Order of two Bloch levels at k = (1, 0, 0) in a body-centred orthorhombic lattice with space group I2₁2₁2₁

A particle in the infinite continuum has H = −∇² + V, with

V = 0.8 C₁ − 0.6 C₂ + C₃ + 0.6 C₄
C₁ = sin x cos y
C₂ = cos x sin z
C₃ = sin y cos z
C₄ = cos 2x

The coordinates are the phases bᵢ·r of the conventional cell's reciprocal basis, so ∇² = ∂x² + 1.5∂y² + 2∂z², with energies in units of ħ²b₁²/2m. Reciprocal vectors G = (h, j, l) have integer entries with h + j + l even, and |G|² = h² + 1.5j² + 2l².

At Bloch vector k = (1, 0, 0), sector A is even under (x, y, z) → (−x + π, y, −z), and odd under (−x, −y + π, z). Sector B is even under (−x, −y + π, z), and odd under (−x + π, y, −z). Bound their lowest levels, E_A and E_B, and Δ = E_B − E_A.

Bounds are rounded outwards (lower ones down, upper ones up). Percentages, and bounds on Δ for this V, come from the printed numbers.

Term by term V ≥ −(0.8×1 + 0.6×1 + 1×1 + 0.6×1) = −3, and subdividing the cell proves V ≥ v = −1.89.

Sector A has symmetrized waves of kinetic energy 1, 1.5, 4.5, …, of which nine are needed.

function | kinetic energy t | mean square
f₁ = sin x | 1 | 1/2
f₂ = cos y | 1.5 | 1/2
f₃ = sin x sin y cos z | 4.5 | 1/8
f₄ = cos x cos y sin z | 4.5 | 1/8
f₅ = cos 2x cos y | 5.5 | 1/4
f₆ = sin 2x sin z | 6 | 1/4
f₇ = sin x cos 2y | 7 | 1/4
f₈ = sin 2y cos z | 8 | 1/4
f₉ = sin 3x | 9 | 1/2

C₁f₁ = (1/2) f₂ − (1/2) f₅
C₂f₁ = (1/2) f₆
C₃f₁ = f₃
C₄f₁ = −(1/2) f₁ + (1/2) f₉
Vf₁ = −0.3 f₁ + 0.4 f₂ + f₃ − 0.4 f₅ − 0.3 f₆ + 0.3 f₉
C₁f₂ = (1/2) f₁ + (1/2) f₇
C₂f₂ = f₄
C₃f₂ = (1/2) f₈
C₄f₂ = f₅
Vf₂ = 0.4 f₁ − 0.6 f₄ + 0.6 f₅ + 0.4 f₇ + 0.5 f₈

So f₁ has energy θ = 1 − 0.3 = 0.7, and squared couplings (after normalization) w₂ = 0.4² = 0.16, w₃ = 1²/4 = 0.25, w₅ = 0.4²/2 = 0.08, w₆ = 0.3²/2 = 0.045 and w₉ = 0.3² = 0.09. Orthogonal to f₁ and f₂, H ≥ t + v ≥ 4.5 − 1.89 = 2.61. So E = 0.35 is a lower bound if the Schur complement of H − E on f₁ and f₂ is nonnegative. Each other function lowers that by at most the product of its couplings over t + v − E, which leaves 1/2 × [[a, b], [b, c]], with
a = 0.35 − 0.25/2.26 − 0.08/3.26 − 0.045/3.76 − 0.09/6.76 ≥ 0.189
c = 1.15 − 0.09/2.26 − 0.18/3.26 − 0.08/4.76 − 0.125/5.76 ≥ 1.016
|b| = |0.4 + 0.12/3.26| ≤ 0.437
As a > 0 and ac ≥ b², E_A ≥ 0.35. From above, f₁ + u f₂ has energy (0.7 + 0.8 u + 1.5 u²)/(1 + u²), and u = −0.41 gives E_A ≤ 0.54.

Sector B starts at t = 1, 2, 4.5, …, of which nine are needed.

function | t | mean square
g₁ = cos x | 1 | 1/2
g₂ = sin z | 2 | 1/2
g₃ = sin x cos y sin z | 4.5 | 1/8
g₄ = cos x sin y cos z | 4.5 | 1/8
g₅ = sin 2x cos y | 5.5 | 1/4
g₆ = cos 2x sin z | 6 | 1/4
g₇ = cos 3x | 9 | 1/2
g₈ = cos x cos 2z | 9 | 1/4
g₉ = sin y sin 2z | 9.5 | 1/4

C₁g₁ = (1/2) g₅
C₂g₁ = (1/2) g₂ + (1/2) g₆
C₃g₁ = g₄
C₄g₁ = (1/2) g₁ + (1/2) g₇
Vg₁ = 0.3 g₁ − 0.3 g₂ + g₄ + 0.4 g₅ − 0.3 g₆ + 0.3 g₇
C₁g₂ = g₃
C₂g₂ = (1/2) g₁ − (1/2) g₈
C₃g₂ = (1/2) g₉
C₄g₂ = g₆
Vg₂ = −0.3 g₁ + 0.8 g₃ + 0.6 g₆ + 0.3 g₈ + 0.5 g₉

Here θ = 1 + 0.3 = 1.3, and w₂ = 0.3² = 0.09, w₄ = 1²/4 = 0.25, w₅ = 0.4²/2 = 0.08, w₆ = 0.3²/2 = 0.045 and w₇ = 0.3² = 0.09. Keeping g₁ and g₂, with E = 0.99 below 4.5 − 1.89:
a = 0.31 − 0.25/1.62 − 0.08/2.62 − 0.045/3.12 − 0.09/6.12 ≥ 0.096
c = 1.01 − 0.16/1.62 − 0.18/3.12 − 0.045/6.12 − 0.125/6.62 ≥ 0.827
|b| = |−0.3 + 0.09/3.12| ≤ 0.272
As a > 0 and ac ≥ b², E_B ≥ 0.99. From above, g₁ + u g₂ has energy (1.3 − 0.6 u + 2 u²)/(1 + u²), and u = 0.37 gives E_B ≤ 1.19.

So far 0.45 ≤ Δ ≤ 0.84, which already puts A lower. Now let P project on a sector's n functions of least kinetic energy, listed above or not. Ritz's upper bound ignores the rest. Schur's lower bound keeps the couplings to them, but lowers V to −1.89 among them. Aronszajn's lowers W = V + 1.89 ≥ 0 to WP(PWP)⁻¹PW, and also bounds the second level, which Temple's inequality needs.

sector | n | Ritz (upper) | Schur | Aronszajn | Temple | (upper − best lower)/splitting | time
A | 1 | 0.70 | −0.54 | −0.44 | no bound | 169% | 4 ms
A | 4 | 0.474 | 0.391 | 0.397 | 0.174 | 11% | 4 ms
A | 10 | 0.4179 | 0.4167 | 0.4167 | 0.4071 | 0.18% | 5 ms
A | 23 | 0.41702 | 0.41689 | 0.41689 | 0.41546 | 0.019% | 6 ms
A | 51 | 0.41690967 | 0.41690960 | 0.41690960 | 0.41690794 | 1.0×10⁻⁵% | 10 ms
B | 1 | 1.30 | 0.03 | 0.07 | no bound | 182% | 4 ms
B | 4 | 1.123 | 1.075 | 1.077 | 0.887 | 6.8% | 4 ms
B | 10 | 1.0942 | 1.0901 | 1.0903 | 1.0605 | 0.58% | 5 ms
B | 22 | 1.091126 | 1.091044 | 1.091045 | 1.089676 | 0.012% | 6 ms
B | 51 | 1.09105300 | 1.09105294 | 1.09105294 | 1.09105126 | 8.9×10⁻⁶% | 12 ms

Hence 0.67414327 ≤ Δ ≤ 0.67414340, and A is lower. Among all the levels at this k (uncertified), E_A is band 1 and E_B is band 3.

First-order perturbation theory gives Δ = 0.6. Second order gives 0.7 − 0.16/0.5 − 0.25/3.5 − 0.08/4.5 − 0.045/5 − 0.09/8 ≈ 0.2705 for A, which is provably too low, by about 22% of |Δ|. For B it gives 1.3 − 0.09/1 − 0.25/3.5 − 0.08/4.5 − 0.045/5 − 0.09/8 ≈ 1.1005, which is provably too high, by about 1.4% of |Δ|.

With λV in place of V, the two unrounded second-order sums predict Δ ≈ 0.6 λ + 0.23 λ².

λ | predicted | certified Δ
−1 | −0.370 | [−0.387, −0.386]
0.25 | 0.164 | [0.161, 0.162]
0.5 | 0.358 | [0.334, 0.335]
1 | 0.830 | [0.674, 0.675]
2 | 2.12 | [1.24, 1.25]
4 | 6.08 | [1.94, 1.95]